A donor in a flat parabolic wire and a perpendicular magnetic field

The confinement has ω_x = 0.25, and B = 0.5 lies along z. In effective atomic units and without spin, H = ½(p + A)² + 0.03125x² − 1/r, with A = (0, ½x). Enclose E, the second level with even parity under (x, y) → (−x, −y), in the 2D continuum.

Bounds, including intermediate ones, are rounded outwards (lower ones down, upper ones up), and each ε up to which W ≥ 0 is proved is rounded down. Gaps and percentages come from the printed numbers.

Expanded, H = H₀ − 1/r with H₀ = ½p² + (5/32)x² + ½x p_y. Its normal modes have Ω⁴ − 0.3125Ω² = 0, or Ω = 0 and 0.5590. So its spectrum in the sector starts at E₀ ≈ 0.2795.

Giving 0.095p² to the attraction puts its level n = 3/2 at −(2/9)/0.19. Then H₀ − 0.095p² has Ω⁴ − 0.253125Ω² = 0, or Ω = 0 and 0.5031, so it's at least 0.2515. Together, E ≥ −0.9181.

To prove E ≥ ε, show that H − ε has at most one negative eigenvalue. For a share t of the kinetic energy, write H − ε = [t(p² + λ²)/2 − 1/r] + W. The bracket is diagonal in the Sturmians, which are Coulomb functions with the common exponent λ and ⟨1/r⟩ = 1. Its entries are tλn − 1, with n = radial nodes + |m| + ½, so only the first few are negative. If W ≥ 0, then W ≥ WP(PWP)⁻¹PW for any projector P (Aronszajn), and with P on a few Sturmians that leaves a finite matrix. For one function φ, with w = ⟨s, Wφ⟩ on each Sturmian s, the determinant changes sign, so that one negative eigenvalue is lifted, if ⟨φ, Wφ⟩ + Σw²/(tλn − 1) < 0. Sturmians left out of a table have w = 0.

Take t = 0.19, λ = 2.5 and ε = −0.35. Then H₀ − 0.095p² has Ω⁴ − 0.253125Ω² = 0, or Ω = 0 and 0.5031, so it's at least 0.25155. That is at least ε + tλ²/2 = 0.24375, so W ≥ 0. For the single Sturmian φ with n, m = 3/2, 0,
  Wφ = [3.0375/r − 2.775 + (5/32)x² + ½x p_y]φ.
The table has each operator's element between s and φ at λ = 1. By scaling, w is their sum with the weights −2.775/2.5 = −1.11, 0.15625/2.5³ = 0.01 and 0.5/2.5 = 0.2, plus 3.0375 for s = φ.
s (n, m) | overlap | x² | x p_y | w | tλn − 1 | w²/(tλn − 1)
1/2, 0 | −1/2 | −9/8 | 0 | 0.5438 | −0.7625 | −0.3878
3/2, 0 | 3/2 | 39/8 | 0 | 1.421 | −0.2875 | −7.023
5/2, 0 | −1 | −63/8 | 0 | 1.031 | 0.1875 | 5.669
5/2, 2 | 0 | −25√6/16 | −√6/4 | −0.1607 | 0.1875 | 0.1377
5/2, −2 | 0 | −25√6/16 | √6/4 | 0.08420 | 0.1875 | 0.03781
7/2, 0 | 0 | 45/8 | 0 | 0.05625 | 0.6625 | 0.0048
7/2, 2 | 0 | 11√30/16 | √30/8 | 0.1746 | 0.6625 | 0.04602
7/2, −2 | 0 | 11√30/16 | −√30/8 | −0.09927 | 0.6625 | 0.01487
9/2, 0 | 0 | −3/2 | 0 | −0.01500 | 1.1375 | 2.0e-4
9/2, 2 | 0 | −3√10/8 | 0 | −0.01186 | 1.1375 | 1.2e-4
9/2, −2 | 0 | −3√10/8 | 0 | −0.01186 | 1.1375 | 1.2e-4
The last column and ⟨φ, Wφ⟩ = 1.421 add up to −0.079 < 0. That lifts one of the two negative eigenvalues, so E ≥ −0.35.

Now P takes all Sturmians with n ≤ N. The upper bound is Rayleigh–Ritz's in the same shells, with its own λ, and both are checked in interval arithmetic.
N | functions | λ | t | lower | upper | gap/binding | seconds, given λ
3/2 | 2 | 2.1 | 0.2 | −0.20 | 0.38 | 1.9 | 0.01
5/2 | 5 | 1.8 | 0.19 | −0.057 | 0.11 | 0.56 | 0.01
9/2 | 13 | 1.8 | 0.175 | −0.0297 | 0.016 | 0.15 | 0.02
13/2 | 25 | 1.8 | 0.1715 | −0.0238 | −0.0102 | 0.045 | 0.03
19/2 | 50 | 1.8 | 0.1702 | −0.0214 | −0.0184 | 0.010 | 0.04
27/2 | 98 | 1.8 | 0.1697 | −0.02036 | −0.01995 | 0.0014 | 0.08
39/2 | 200 | 2 | 0.139 | −0.020083 | −0.0200651 | 6.0e-5 | 0.1
55/2 | 392 | 2.5 | 0.091 | −0.020066744 | −0.020066663 | 2.7e-7 | 0.3
With E₀ ≈ 0.2795084972, the binding energy obeys 0.299575160 ≤ E₀ − E ≤ 0.299575242, and relative gaps use its lower end. The earlier lower bounds fall short of the best upper one by 300% (shared kinetic energy) and 110% (one-function projection).

Keeping only the lowest angular momenta, at N = 39/2 and the same λ, with t searched afresh:
max abs(m) | its weight in ψ at N = 55/2 (uncertified) | lower | upper
0 | 0.3946 | −0.16 | 0.30
2 | 0.5489 | −0.037 | 0.037
4 | 0.0477 | −0.0240 | −0.006
6 | 0.0070 | −0.0215 | −0.0161
8 | 0.0014 | −0.02080 | −0.0189

At N = 39/2 and λ = 2, a small t leaves more Sturmians with tλn < 1, and a large t makes W ≥ 0 fail sooner:
t | 1/(tλ) | W ≥ 0 is proved up to ε = | lower
0.01 | 50.0 | 0.2581 | none found
0.03 | 16.7 | 0.2152 | −0.02059
0.08 | 6.25 | 0.1080 | −0.020105
0.139 | 3.60 | −0.0187 | −0.020083
0.16 | 3.13 | −0.0639 | −0.0639

The best Ritz function's moments (uncertified) are ⟨1/r⟩ ≈ 0.411, ⟨x²⟩ ≈ 1.79, ⟨y²⟩ ≈ 7.70 and ⟨L_z⟩ ≈ −0.599.

Other levels, bounded the same way:
sector | level | lower | upper | level − E ≥ | ≤
odd m | 1 | −0.21748 | −0.21746 | −0.19742 | −0.19739
even m | 1 | −1.98276 | −1.98275 | −1.96270 | −1.96268

Varying a factor on the confining frequencies:
factor | E₀ | binding at least | at most
0.3 | 0.2528 | 0.34801 | 0.34802
0.7 | 0.2649 | 0.31919 | 0.31920
1 | 0.2795 | 0.29957 | 0.29958
1.4 | 0.3052 | 0.28188 | 0.28189